Casimir bounds for Ni₈ as a butterfly with four outer sites

All 8 sites are Ni²⁺ (s = 1). H = Σ J Sᵢ·Sⱼ over 13 bonds (model values, cm⁻¹):
J = 10 on 1–5, 1–6, 2–7, 2–8
J = 8 on 3–5, 3–7, 4–6, 4–8
J = 4 on 1–3, 1–4, 2–3, 2–4
J = −4 on 1–2
Bound E₀, the lowest of its 6561 energies, by splitting H into solvable pieces.

Bounds are rounded outwards (lower ones down, upper ones up). Gaps, the slack and its shares come from the printed numbers.

If H is a sum of pieces, E₀ is at least the sum of their lowest eigenvalues. S(A) sums the spins on the sites A, so S(A)² = Σ s(s+1) + 2Σ Sᵢ·Sⱼ. Two such spins of sizes a and b, coupled to c (written a ⊗ b → c), have S(A)·S(B) = [c(c+1) − a(a+1) − b(b+1)]/2. Images are under the 4 symmetries generated by (3 4)(5 6)(7 8) and (1 2)(5 7)(6 8).

Minimizing each bond, E₀ ≥ −4×1×1 − 4×4×1×(1 + 1) − 4×10×1×(1 + 1) − 4×8×1×(1 + 1) = −180. That would need S₁·S(3,4,5,6) = −4×2 = −8, below its minimum −5.

A star is a site with some of its neighbours. A linear program shares the couplings among stars:
  4 S₃·S(1,2,5,7) ≥ −4×1×(4 + 1) = −20; likewise S₄·S(1,2,6,8)
  10 S₁·S(5,6) ≥ −10×1×(2 + 1) = −30; likewise S₂·S(7,8)
  4 S₃·S(5,7) ≥ −4×1×(2 + 1) = −12; likewise S₄·S(6,8)
  −4 S₁·S₂ ≥ −4×1×1 = −4
Pairs in several pieces get their full J: 2×4 = 8 on 3–5 (and pairs equivalent by symmetry). So E₀ ≥ −2×20 − 2×30 − 2×12 − 4 = −128. No weights do better: ⟨Sᵢ·Sⱼ⟩ = 1 on 1–2; −1 on 1–3, 1–4, 2–3, 2–4; −1.5 on 1–5, 1–6, 2–7, 2–8, 3–5, 3–7, 4–6, 4–8 obeys all such inequalities at this energy. But it makes S(1,3,5)² = 6 + 2×(−1 − 2×1.5) = −2, below its minimum 0.

Adding triangles:
  2 S₁·S(5,6) ≥ −2×1×(2 + 1) = −6; likewise S₂·S(7,8)
  2 S(1,3,5)² ≥ 0; likewise S(1,4,6)², S(2,3,7)² and S(2,4,8)²
  4 S₅·S(1,3) ≥ −4×1×(2 + 1) = −12; likewise S₆·S(1,4), S₇·S(2,3) and S₈·S(2,4)
  −4 S₁·S₂ ≥ −4×1×1 = −4
Pairs in several pieces get their full J: 2×4 + 2 = 10 on 1–5; 2×4 = 8 on 3–5 (and pairs equivalent by symmetry). Subtract the squares' s(s+1) terms, 24×2 = 48. So E₀ ≥ −2×6 − 4×12 − 4 − 48 = −112. Bicliques such as S(1,2)·S(3,4) gain nothing.

S(A)², S(B)² and S(A)·S(B) commute, so mixed pieces are solvable too, bonded or not:
  2 S₁·S(5,6) ≥ −2×1×(2 + 1) = −6; likewise S₂·S(7,8)
  8 S₅·S(1,3) + 2 S(1,3)² is least at 1 ⊗ 2 → 1: 8×(−3) + 2×6 = −12 [4 images]
  −4 S₁·S₂ ≥ −4×1×1 = −4
Pairs in several pieces get their full J: 8 + 2 = 10 on 1–5 (and pairs equivalent by symmetry). Subtract the squares' s(s+1) terms, 16×2 = 32. So E₀ ≥ −2×6 − 4×12 − 4 − 32 = −96.

Any state's mean energy bounds E₀ from above. A collinear state with 5, 6, 7, 8 down frustrates 1–3, 1–4, 2–3, 2–4 and gives −4×10 − 4×8 − 4 + 4×4 = −60. In a coupled state Sᵢ acts as gᵢS(A) (projection theorem), with g = 1 at first. Joining A to B adds the energy K times the product S(A)·S(B), where K = Σ J gᵢgⱼ over the bonds between them:
  Align S(2,4) to 2: g = 1/2, inner bonds 4×1 = 4.
  Align S(5,6) to 2: g = 1/2.
  S₁ with S(5,6), 1 ⊗ 2 → 1: product (2 − 2 − 6)/2 = −3, K = 2×10×(1/2) = 10, energy −30; g scales by (2 − 3)/2 = −1/2 and 3/2.
  S(1,5,6) with S₇, 1 ⊗ 1 → 2: product (6 − 2 − 2)/2 = 1, K = 0, energy 0; g scales by 1/2 and 1/2.
  S(1,5,6,7) with S₃, 2 ⊗ 1 → 1: product (2 − 6 − 2)/2 = −3, K = 4×(−1/4) + 8×(3/8) + 8×(1/2) = 6, energy −18; g scales by (6 − 3)/2 = 3/2 and −1/2.
  S(1,3,5,6,7) with S₈, 1 ⊗ 1 → 2: product (6 − 2 − 2)/2 = 1, K = 0, energy 0; g scales by 1/2 and 1/2.
  S(1,3,5,6,7,8) with S(2,4), 2 ⊗ 2 → 0: product (0 − 6 − 6)/2 = −6, K = −4×(−3/16)×(1/2) + 4×(−3/16)×(1/2) + 4×(−1/4)×(1/2) + 8×(9/32)×(1/2) + 10×(3/8)×(1/2) + 10×(1/2)×(1/2) + 8×(1/2)×(1/2) = 7, energy −42.
So E₀ ≤ 4 − 30 − 18 − 42 = −86, with S = 0.

method | certified E₀ | relative gap to −91.983
13 bonds | ≥ −180.000 | 95.7%
+ 78 stars | ≥ −128.000 | 39%
+ 6 triangles | ≥ −112.000 | 22%
+ 5 bicliques | ≥ −112.000 | 22%
7 pieces as above | ≥ −96.000 | 4.4%
SDP, ⟨O†O⟩ ≥ 0 for O linear in the spins (10 moments, <0.1 s) | ≥ −120.001 | 30%
SDP, O quadratic (128 moments, 0.1 s) | ≥ −93.218 | 1.3%
collinear | ≤ −60.000 | 35%
coupled | ≤ −86.000 | 6.5%
diagonalization (blocks ≤ 280, <0.1 s) | −91.984 to −91.983 | 0

Uncertified ⟨Sᵢ·Sⱼ⟩, averaged over images, in the ground state (coupled state in brackets): 0.570 (0.563) on 1–2, 0.723 (0.766) on 1–3, −1.396 (−1.406) on 1–5, −1.420 (−1.242) on 3–5. The last split's slack, −91.983 + 96 = 4.017, divides among its pieces by how far their means in that state (from unrounded correlations) exceed their minima:
piece | mean | minimum | share with images
−4 S₁·S₂ | −2.28 | −4 | 43%
8 S₅·S(1,3) + 2 S(1,3)² | −11.633 | −12 | 37%
2 S₁·S(5,6) | −5.586 | −6 | 21%
Rounding makes the shares total 101%.

Diagonalization finds S = 0 for the ground state. It puts other total spins, led by 1, above −86.571, so at least 5.412 cm⁻¹ higher.